Effective mass along ∇z from the ground state's density, in a rhombohedral lattice with space group R3

In the infinite continuum, H = −∇² + (∇²√ρ)/√ρ has ground state √ρ, where

ρ = 1 + 0.2 C₁ − 0.2 C₂ − 0.15 C₃
C₁ = sin(x + z) − sin(y − z) − sin(x − y − z)
C₂ = sin(2x − y) − sin(x − 2y) − sin(x + y)
C₃ = sin(x − 2z) − sin(y + 2z) − sin(x − y + 2z)

The coordinates are the phases of the reciprocal basis vectors, in which ∇² = ∂x² + ∂x∂y + ∂y² + 0.75∂z². For small k along ∇z the lowest band is φ|k|². Bound φ = m/m*, which is also a mean-field condensate's superfluid fraction at this density.

Bounds are rounded outwards (lower ones down, upper ones up). Percentages come from the printed numbers.

For periodic u, the state √ρ exp(iκ(z + u)) has energy κ²J, where J = ⟨ρ|∇(z + u)|²⟩ is a mean over the cell. The best u is exact to order κ², so φ = min J/0.75. Subdividing the cell proves 0.08 ≤ ρ ≤ 1.92, so φ ≥ 0.08. By Cauchy–Schwarz, any conserved current also gives a lower bound. A uniform one gives φ ≥ 1/⟨1/ρ⟩ ≥ 0.78, and straight streamlines (Leggett) the mean of each line's harmonic mean, φ ≥ 0.87. At fixed z, ρ averages to 1, so no u(z) improves on φ ≤ 1.

Any u has a residual r = ∇·ρ∇(z + u), and correcting it would lower J by exactly ⟨r (−∇·ρ∇)⁻¹ r⟩. Replacing ρ there by its extremes puts the minimum between J − R/0.08 and J − R/1.92, where R = ⟨r (−∇²)⁻¹ r⟩. These 15 waves are needed, with −∇²f = tf:

wave | t | mean square
f₁ = cos(x + z) + cos(y − z) + cos(x − y − z) | 1.75 | 3/2
f₂ = cos(x − 2z) + cos(y + 2z) + cos(x − y + 2z) | 4 | 3/2
f₃ = sin(x + z) − sin(y − z) − sin(x − y − z) | 1.75 | 3/2
f₄ = sin(x − 2z) − sin(y + 2z) − sin(x − y + 2z) | 4 | 3/2
f₅ = sin(2x − z) − sin(2y + z) − sin(2x − 2y + z) | 4.75 | 3/2
f₆ = sin 3z | 6.75 | 1/2
f₇ = sin(2x + 2z) − sin(2y − 2z) − sin(2x − 2y − 2z) | 7 | 3/2
f₈ = sin(3x − y + z) − sin(2x − 3y − z) − sin(x + 2y − z) | 7.75 | 3/2
f₉ = sin(3x − 2y − z) − sin(2x + y + z) − sin(x − 3y + z) | 7.75 | 3/2
f₁₀ = sin(2x − y + 3z) − sin(x − 2y − 3z) − sin(x + y − 3z) | 9.75 | 3/2
f₁₁ = sin(2x − y − 3z) − sin(x − 2y + 3z) − sin(x + y + 3z) | 9.75 | 3/2
f₁₂ = sin(3x − y − 2z) − sin(2x − 3y + 2z) − sin(x + 2y + 2z) | 10 | 3/2
f₁₃ = sin(3x − 2y + 2z) − sin(2x + y − 2z) − sin(x − 3y − 2z) | 10 | 3/2
f₁₄ = sin(x + 4z) − sin(y − 4z) − sin(x − y − 4z) | 13 | 3/2
f₁₅ = sin(2x − 4z) − sin(2y + 4z) − sin(2x − 2y + 4z) | 16 | 3/2

∇z·∇C₁ = 0.75 f₁, ∇z·∇C₂ = 0 and ∇z·∇C₃ = −1.5 f₂. So u = 0 has r = 0.15 f₁ + 0.225 f₂ and R = 0.15²×(3/2)/1.75 + 0.225²×(3/2)/4 ≈ 0.03827, giving 0.362 ≤ φ ≤ 0.974, which gains nothing from below. Next vary u in f₁ and f₂.

−∇·(C₁∇f₁) = −2 f₄ + (7/4) f₇
−∇·(C₂∇f₁) = (13/8) f₈ + (13/8) f₉
−∇·(C₃∇f₁) = (1/4) f₃ + (5/8) f₅ − (27/8) f₆ − (15/8) f₁₀ + (15/8) f₁₁
−∇·(C₁∇f₂) = −2 f₃ + (7/4) f₅ + (27/4) f₆ + 3 f₁₀ − 3 f₁₁
−∇·(C₂∇f₂) = (11/4) f₁₂ + (11/4) f₁₃
−∇·(C₃∇f₂) = −(13/2) f₁₄ + 4 f₁₅

With coefficients c₁ and c₂, J = 0.75 − 0.45 c₁ − 0.675 c₂ + 2.625 c₁² + 6 c₂². Near its minimum, u = 0.086 f₁ + 0.056 f₂ has J ≈ 0.7117 and
r = −0.0005 f₁ + 0.001 f₂ + 0.025625 f₃ + 0.0344 f₄ − 0.0115375 f₅ − 0.1191375 f₆ − 0.0301 f₇ + 0.02795 f₈ + 0.02795 f₉ − 0.0577875 f₁₀ + 0.0577875 f₁₁ + 0.0308 f₁₂ + 0.0308 f₁₃ − 0.0546 f₁₄ + 0.0336 f₁₅.
Then R ≈ 0.00436 (its largest parts being 24% from f₆, 13% from f₃ and 12% from f₁₀), so 0.876 ≤ φ ≤ 0.946. The best u has the symmetry of ∇z·∇ρ, and all such waves up to a cutoff give:

symmetrized waves in u | J/0.75 ≤ | φ ≥ | φ ≤ | width/(1 − φ) | time
6 with t ≤ 4 | 0.948 | 0.887 | 0.946 | 99% | 5 ms
16 with t ≤ 7.75 | 0.946 | 0.907 | 0.944 | 62% | 1 ms
38 with t ≤ 15.75 | 0.9421 | 0.9316 | 0.9417 | 17% | 1 ms
86 with t ≤ 27 | 0.9410 | 0.9387 | 0.9409 | 3.7% | 7 ms
194 with t ≤ 45.75 | 0.94073 | 0.94018 | 0.94071 | 0.89% | 10 ms
438 with t ≤ 79 | 0.940652 | 0.940571 | 0.940649 | 0.13% | 30 ms

So 1.063095 ≤ m*/m ≤ 1.063184. Second order in ρ − 1 gives 1 − 0.03827/0.75, which is provably too high, by about 14% of 1 − φ. Along ∇x, φ lies in [0.9434, 0.9438], so that direction is lighter.

Changing the modulation gives:

ρ | second order | certified φ
1 + 0.1 C₁ − 0.1 C₂ − 0.075 C₃ | 0.9872 | [0.9868, 0.9869]
1 − 0.2 C₂ − 0.15 C₃ | 0.9747 | [0.9735, 0.9736]
1 + 0.2 C₁ − 0.15 C₃ | 0.9490 | [0.9417, 0.9419]
1 + 0.2 C₁ − 0.2 C₂ | 0.9743 | [0.9728, 0.9729]